The anatomy of a DQG certificate for singlet CrO₂, (12e, 11o)

The model geometry, chosen for the singlet, is C2v, with these bond lengths in Å: each Cr–O 1.58. Angle: O1–Cr–O2 116°. H is the Coulomb Hamiltonian of 12 electrons in the 11 natural orbitals of a ¹A₁ CASSCF/cc-pVDZ solution, with 14 inner orbitals (7 a₁, 2 b₁, 5 b₂) kept full. This finite model is defined by its integrals in double precision, and its lower bounds say nothing about the continuum.

Orbitals (C2v labels; main atomic weights; outer means beyond the valence shells):
1 (a₁): π(Cr–O); O 2p 86%, Cr 3d 10%
2 (a₁): Cr 3d
3 (a₁): σ(Cr–O); O 2p 79%, Cr 3d 19%
4 (b₂): σ(Cr–O); O 2p 65%, Cr 3d 35%
5 (b₁): π(Cr–O); O 2p 81%, Cr 3d 17%
6 (a₂): π(Cr–O); O 2p 63%, Cr 3d 37%
7 (a₂): π*(Cr–O); Cr 3d 62%, O 2p 37%
8 (b₂): σ*(Cr–O); Cr 3d 56%, O 2p 37%
9 (a₁): mixed; Cr 3d 63%, O 2p 28%
10 (b₁): π*(Cr–O); Cr 3d 69%, O 2p 18%, non-valence 13%
11 (a₁): outer Cr d

The determinant Φ with occupations |22222200000⟩ lies at −1192.8002 hartree. E is H's lowest singlet eigenvalue, in millihartree (mEh) from there, and −E will be called the correlation energy. Which spin and symmetry blocks of the D, Q and G conditions carry the lower bound, and which squares hold its slack?

Energy bounds are rounded outwards (lower ones down, upper ones up). The gaps and percentages that follow come from the printed numbers, except the channels' shares in Φ and Ψ, which are rounded to add up to 100%.

⟨H⟩ is linear in the one- and two-electron density matrices (the moments), so its minimum under conditions that every state obeys is a lower bound, here certified in interval arithmetic. The minimizing moments are called the optimum. With annihilators a, occupations n = a†a and their total N, ⟨B†B⟩ ≥ 0 for any linear combination B of monomials aa (D), a†a† (Q) or a†a (G). The moments are spin-invariant, and obey the sum rules ⟨X(N − 12)⟩ = ⟨XS_z⟩ = 0 for X = 1 or a†a. So the 12 electrons form 21 singlet and 45 triplet pairs, and the 10 holes 15 and 30. The singlet operators are P(p,q) = (a_p↑a_q↓ + a_q↑a_p↓)/√2, P(p,p) = a_p↑a_p↓ and C(p,q) = (a†_p↑a_q↑ + a†_p↓a_q↓)/√2, and the triplets are represented by R(p,q) = a_p↑a_q↑ and M(p,q) = a†_p↑a_q↓. Each condition thus splits into a singlet and a triplet channel, which are matrices with a row for each operator.

Full CI (15,456 ¹A₁ functions) gives a state Ψ with the leading weights |22222200000⟩ 0.812, |22221110010⟩ 0.019, |22212111000⟩ 0.012, |22222020000⟩ 0.012, |22112201100⟩ 0.011, |22121211000⟩ 0.011 and occupations 1.978, 1.963, 1.924, 1.919, 1.904, 1.897, 0.132, 0.109, 0.074, 0.072, 0.027. Ψ proves E ≤ −301.5 and is numerically exact, so a lower bound's gap to that is its own slack. DQG gives E ≥ −338.1 in 0.9 s, a gap of 36.6 mEh, or 12% of the correlation energy.

The multipliers found write H − L = Σ w B†B, with L the bound and w ≥ 0 in mEh, up to the sum rules and the spin average. So in Φ the squares add up to −L = 338.1 mEh. These are the largest, with the leading terms of each normalized B (all such details are uncertified).
block | terms of B that annihilate Φ | its other terms | w | ⟨B†B⟩ in Φ | product
G singlet A₁ | 0.39 C(4,8) + 0.38 C(2,11) − 0.35 C(6,7) + … | −0.31 C(2,2) − 0.18 C(7,6) + 0.17 C(8,4) + 0.14 C(10,5) − 0.13 C(9,3) + … | 1733 | 0.12 | 208
G singlet B₂ | 0.37 C(3,8) + 0.35 C(5,7) + 0.31 C(4,3) + … | 0.14 C(7,5) + 0.11 C(8,3) − 0.10 C(10,6) − 0.08 C(9,4) − 0.07 C(8,1) + … | 1292 | 0.051 | 65.9
Q singlet A₁ | 0.45 P†(5,5) + 0.43 P†(3,3) + 0.43 P†(4,4) + … | 0.12 P†(7,7) + 0.11 P†(8,8) + 0.09 P†(10,10) + 0.07 P†(9,9) + 0.04 P†(11,11) + … | 216 | 0.042 | 9.07
G triplet A₁ | 0.63 M(2,11) − 0.39 M(1,9) + 0.37 M(4,8) + … | 0.09 M(9,3) + 0.08 M(7,6) − 0.08 M(8,4) − 0.08 M(11,2) − 0.04 M(10,5) + … | 299 | 0.027 | 8.07
That is 86% of the sum.

In Ψ they add up to the gap, and the bound would be exact if every B annihilated Ψ. These are the largest there.
block | terms of B that annihilate Φ | its other terms | w | ⟨B†B⟩ in Ψ | product
G singlet A₁ | 0.39 C(4,8) + 0.38 C(2,11) − 0.35 C(6,7) + … | −0.31 C(2,2) − 0.18 C(7,6) + 0.17 C(8,4) + 0.14 C(10,5) − 0.13 C(9,3) + … | 1733 | 0.0031 | 5.37
G singlet B₂ | 0.37 C(3,8) + 0.35 C(5,7) + 0.31 C(4,3) + … | 0.14 C(7,5) + 0.11 C(8,3) − 0.10 C(10,6) − 0.08 C(9,4) − 0.07 C(8,1) + … | 1292 | 0.0036 | 4.65
G singlet A₁ | 0.85 C(2,11) − 0.22 C(4,8) − 0.21 C(3,11) + … | 0.05 C(11,2) + 0.04 C(7,6) − 0.04 C(10,5) + 0.03 C(11,1) − 0.03 C(3,3) + … | 451 | 0.0055 | 2.48
D singlet A₁ | 0.57 P(11,11) + 0.42 P(8,8) + 0.40 P(9,9) + … | 0.14 P(2,2) + 0.08 P(5,5) + 0.07 P(6,6) + 0.07 P(3,3) + 0.07 P(4,4) + … | 174 | 0.0062 | 1.08
That is 37% of the sum.

Each channel's share of those two sums, over all its squares before rounding, and the bound without it:
channel | rows | in Φ | in Ψ | E ≥ without it | factor on the gap
D singlet | 66 | 3% | 6% | −347.4 | ×1.25
D triplet | 55 | < 1% | 3% | −342.2 | ×1.11
Q singlet | 66 | 7% | 8% | −352.3 | ×1.39
Q triplet | 55 | 1% | 5% | −344.6 | ×1.18
G singlet | 121 | 83% | 67% | −2952 | ×72.4
G triplet | 121 | 6% | 11% | −354.4 | ×1.45

Without the G singlet, the optimum violates G, for example on orbitals 2 [Cr 3d], 4 [σ(Cr–O)], 8 [σ*(Cr–O)] and 11 [outer Cr d]. Take B₁ = a†₁₁↑a₂↑, B₂ = a†₄↑a₈↑ and B₃ = a†₄↓a₈↓.
rounded mean of | Ψ | optimum
B₁†B₁ = n₂↑(1−n₁₁↑) = n₂↑ − n₂↑n₁₁↑ | 0.980 | 0.666
B₂†B₂ = (1−n₄↑)n₈↑ = n₈↑ − n₄↑n₈↑ | 0.031 | 0.231
B₃†B₃ = (1−n₄↓)n₈↓ = n₈↓ − n₄↓n₈↓ | 0.031 | 0.231
B₁†B₂ = a†₂↑a₁₁↑a†₄↑a₈↑ = −a†₂↑a†₄↑a₁₁↑a₈↑ | −0.027 | −0.393
B₁†B₃ = a†₂↑a₁₁↑a†₄↓a₈↓ = −a†₂↑a†₄↓a₁₁↑a₈↓ | −0.036 | −0.410
B₂†B₃ = a†₈↑a₄↑a†₄↓a₈↓ = −a†₄↓a†₈↑a₈↓a₄↑ | 0.017 | 0.004
For B = B₁ + B₂ + B₃, the last column gives ⟨B†B⟩ = 0.666 + 0.231 + 0.231 − 2×0.393 − 2×0.410 + 2×0.004 = −0.470, against 0.950 in Ψ.

Without the G triplet, the optimum violates G, for example on orbitals 2 [Cr 3d] and 11 [outer Cr d]. Take B₁ = a†₂↑a₂↓ and B₂ = a†₁₁↑a₁₁↓.
rounded mean of | Ψ | optimum
B₁†B₁ = (1−n₂↑)n₂↓ = n₂↓ − n₂↑n₂↓ | 0.008 | 0.003
B₂†B₂ = (1−n₁₁↑)n₁₁↓ = n₁₁↓ − n₁₁↑n₁₁↓ | 0.008 | 0.001
B₁†B₂ = a†₂↓a₂↑a†₁₁↑a₁₁↓ = a†₂↓a†₁₁↑a₁₁↓a₂↑ | −0.006 | −0.014
In the last column the cross term's size exceeds the Cauchy–Schwarz limit √(0.003×0.001) = 0.002. For B = B₁ + B₂, ⟨B†B⟩ = 0.003 + 0.001 − 2×0.014 = −0.024, against 0.004 in Ψ.

Without the Q singlet, the optimum violates Q, for example on orbitals 6 [π(Cr–O)] and 7 [π*(Cr–O)]. Take B₁ = a†₇↑a†₇↓ and B₂ = a†₆↑a†₆↓.
rounded mean of | Ψ | optimum
B₁†B₁ = (1−n₇↑)(1−n₇↓) = 1 − n₇↑ − n₇↓ + n₇↑n₇↓ | 0.895 | 0.852
B₂†B₂ = (1−n₆↑)(1−n₆↓) = 1 − n₆↑ − n₆↓ + n₆↑n₆↓ | 0.019 | 0.004
B₁†B₂ = a₇↓a₇↑a†₆↑a†₆↓ = a†₆↑a†₆↓a₇↓a₇↑ | −0.110 | −0.144
In the last column the cross term's size exceeds the Cauchy–Schwarz limit √(0.852×0.004) = 0.058. For B = B₁ + 4B₂, ⟨B†B⟩ = 0.852 + 16×0.004 − 8×0.144 = −0.236, against 0.319 in Ψ.

Without the D singlet, the optimum violates D, for example on orbitals 7 [π*(Cr–O)] and 9 [mixed]. Take B₁ = a₇↓a₇↑ and B₂ = a₉↓a₉↑.
rounded mean of | Ψ | optimum
B₁†B₁ = n₇↑n₇↓ | 0.027 | 0.016
B₂†B₂ = n₉↑n₉↓ | 0.010 | 0.000
B₁†B₂ = a†₇↑a†₇↓a₉↓a₉↑ | 0.004 | −0.020
In the last column B₂ has a mean square of about zero, which by Cauchy–Schwarz leaves no room for such a cross term. For B = B₁ + B₂, ⟨B†B⟩ = 0.016 + 0.000 − 2×0.020 = −0.024, against 0.045 in Ψ.

Without the Q triplet, the optimum violates Q, for example on orbitals 5, 6 [π(Cr–O)] and 7, 10 [π*(Cr–O)]. Take B₁ = a†₅↑a†₁₀↑ and B₂ = a†₆↑a†₇↑.
rounded mean of | Ψ | optimum
B₁†B₁ = (1−n₅↑)(1−n₁₀↑) = 1 − n₅↑ − n₁₀↑ + n₅↑n₁₀↑ | 0.025 | 0.020
B₂†B₂ = (1−n₆↑)(1−n₇↑) = 1 − n₆↑ − n₇↑ + n₆↑n₇↑ | 0.013 | 0.000
B₁†B₂ = a₁₀↑a₅↑a†₆↑a†₇↑ = a†₆↑a†₇↑a₁₀↑a₅↑ | 0.017 | 0.018
In the last column B₂ has a mean square of about zero, which by Cauchy–Schwarz leaves no room for such a cross term. For B = B₁ − B₂, ⟨B†B⟩ = 0.020 + 0.000 − 2×0.018 = −0.016, against 0.004 in Ψ.

Dropping a single symmetry block of G gives these lower bounds, and factors on the gap.
symmetry | rows | singlet | triplet
A₁ | 37 | −2912 (×71.3) | −349.8 (×1.32)
A₂ | 28 | −349.9 (×1.32) | −338.6 (×1.01)
B₁ | 28 | −347.3 (×1.25) | −338.4 (×1.01)
B₂ | 28 | −765 (×12.7) | −342.8 (×1.13)